The low levels of HeH₂³⁺ as a bent triatomic

Nuclei 1–3, of charges 2, 1, 1, are fixed in the xy plane with R₁₂ = 2, R₂₃ = 2 and an angle of 150° at 2, which the x axis bisects. An electron in ℝ³, at distances r₁, r₂, r₃ from them, has H = −½Δ − 2/r₁ − 1/r₂ − 1/r₃ in atomic units. Which levels lie below −0.72, and in what order?

Bounds are rounded outwards (lower ones down, upper ones up). Gaps come from the printed bounds.

The point group is Cs, and no two sites are equivalent. Its 2 symmetry sectors are named here by a function that belongs to each, about the centroid, (s) being the invariant one. The second level of (s) is called 2(s). One s orbital on each of the 3 sites spans 3×(s), and the 9 p orbitals span 6×(s) and 3×(z).

The table gives the distances Rᵢⱼ and, from their unrounded values, the potential of the other charges Zⱼ and ⟨H⟩ (rounded up) in each nucleus's own 1s orbital.
site | to 1 | to 2 | to 3 | Σ Zⱼ/Rᵢⱼ | 1s energy
1 | 0 | 2 | 3.86 | 0.759 | −2.75
2 | 2 | 0 | 2 | 1.50 | −1.91
3 | 3.86 | 2 | 0 | 1.02 | −1.48

By Birman–Schwinger, the levels below −(1.2)²/2 are as many as the eigenvalues above 1.2 of Σ ZᵢPᵢₙ/n, where Zᵢ is site i's charge and Pᵢₙ projects on its shell n of Sturmians (hydrogen orbitals with exponent 1.2) in the inner product of −½Δ + 0.72. Past shell N, replacing 1/n by 0 can only lower that count, and by 1/(N+1) only raise it. The larger count is finite once 4/(N+1) < 1.2, from N = 3 on. Interval arithmetic gives these numbers of levels in each sector, and of states in all:
N | (s) | (z) | states | time
2 | ≥3 | ≥1 | ≥4 | 10 ms
3 | 5–11 | 1–3 | 6–14 | 30 ms
4 | 6–8 | 2 | 8–10 | 30 ms
6 | 7 | 2 | 9 | 60 ms
So exactly 9 states, not counting spin, lie below −0.72.

Moving the exponent from 1.2 until a count changes encloses each level E.
level | N=4 (0.3 s) | N=8 (1.3 s) | N=12 (12 s) | functions | last gap/(−E)
1(s) | [−3.02, −2.47] | [−2.83, −2.70] | [−2.797, −2.753] | 1092 | 2%
2(s) | [−1.91, −1.72] | [−1.858, −1.829] | [−1.851, −1.840] | 1092 | 0.6%
3(s) | [−1.43, −1.15] | [−1.332, −1.294] | [−1.323, −1.309] | 1092 | 1%
4(s) | [−1.21, −1.02] | [−1.178, −1.163] | [−1.1741, −1.1703] | 1092 | 0.3%
5(s) | [−1.09, −0.87] | [−1.014, −0.970] | [−1.002, −0.984] | 1092 | 2%
6(s) | [−0.930, −0.728] | [−0.873, −0.858] | [−0.8699, −0.8665] | 1092 | 0.4%
7(s) | [−0.864, −0.665] | [−0.816, −0.797] | [−0.8112, −0.8064] | 1092 | 0.6%
1(z) | [−1.213, −1.115] | [−1.1891, −1.1813] | [−1.1876, −1.1858] | 858 | 0.2%
2(z) | [−0.887, −0.721] | [−0.852, −0.841] | [−0.8495, −0.8472] | 858 | 0.3%
Of 14 pairs of levels in different sectors, these columns order 9, 14 and 14. N = 12 proves 1(s) < 2(s) < 3(s) < 1(z) < 4(s) < 5(s) < 6(s) < 2(z) < 7(s).

The first excitation, to 2(s), costs between 0.902 and 0.957.

With all lengths times 0.5, N = 12 gives 1(s) in [−3.645, −3.633], 2(s) in [−2.3282, −2.3194], 3(s) in [−1.55399, −1.55313], 1(z) in [−1.52887, −1.52836], 4(s) in [−1.3052, −1.3027], 5(s) in [−1.075, −1.064], 6(s) in [−0.9253, −0.9207], 2(z) in [−0.90509, −0.90448] and 7(s) in [−0.90870, −0.90801]. So on the way 2(z) crosses 7(s).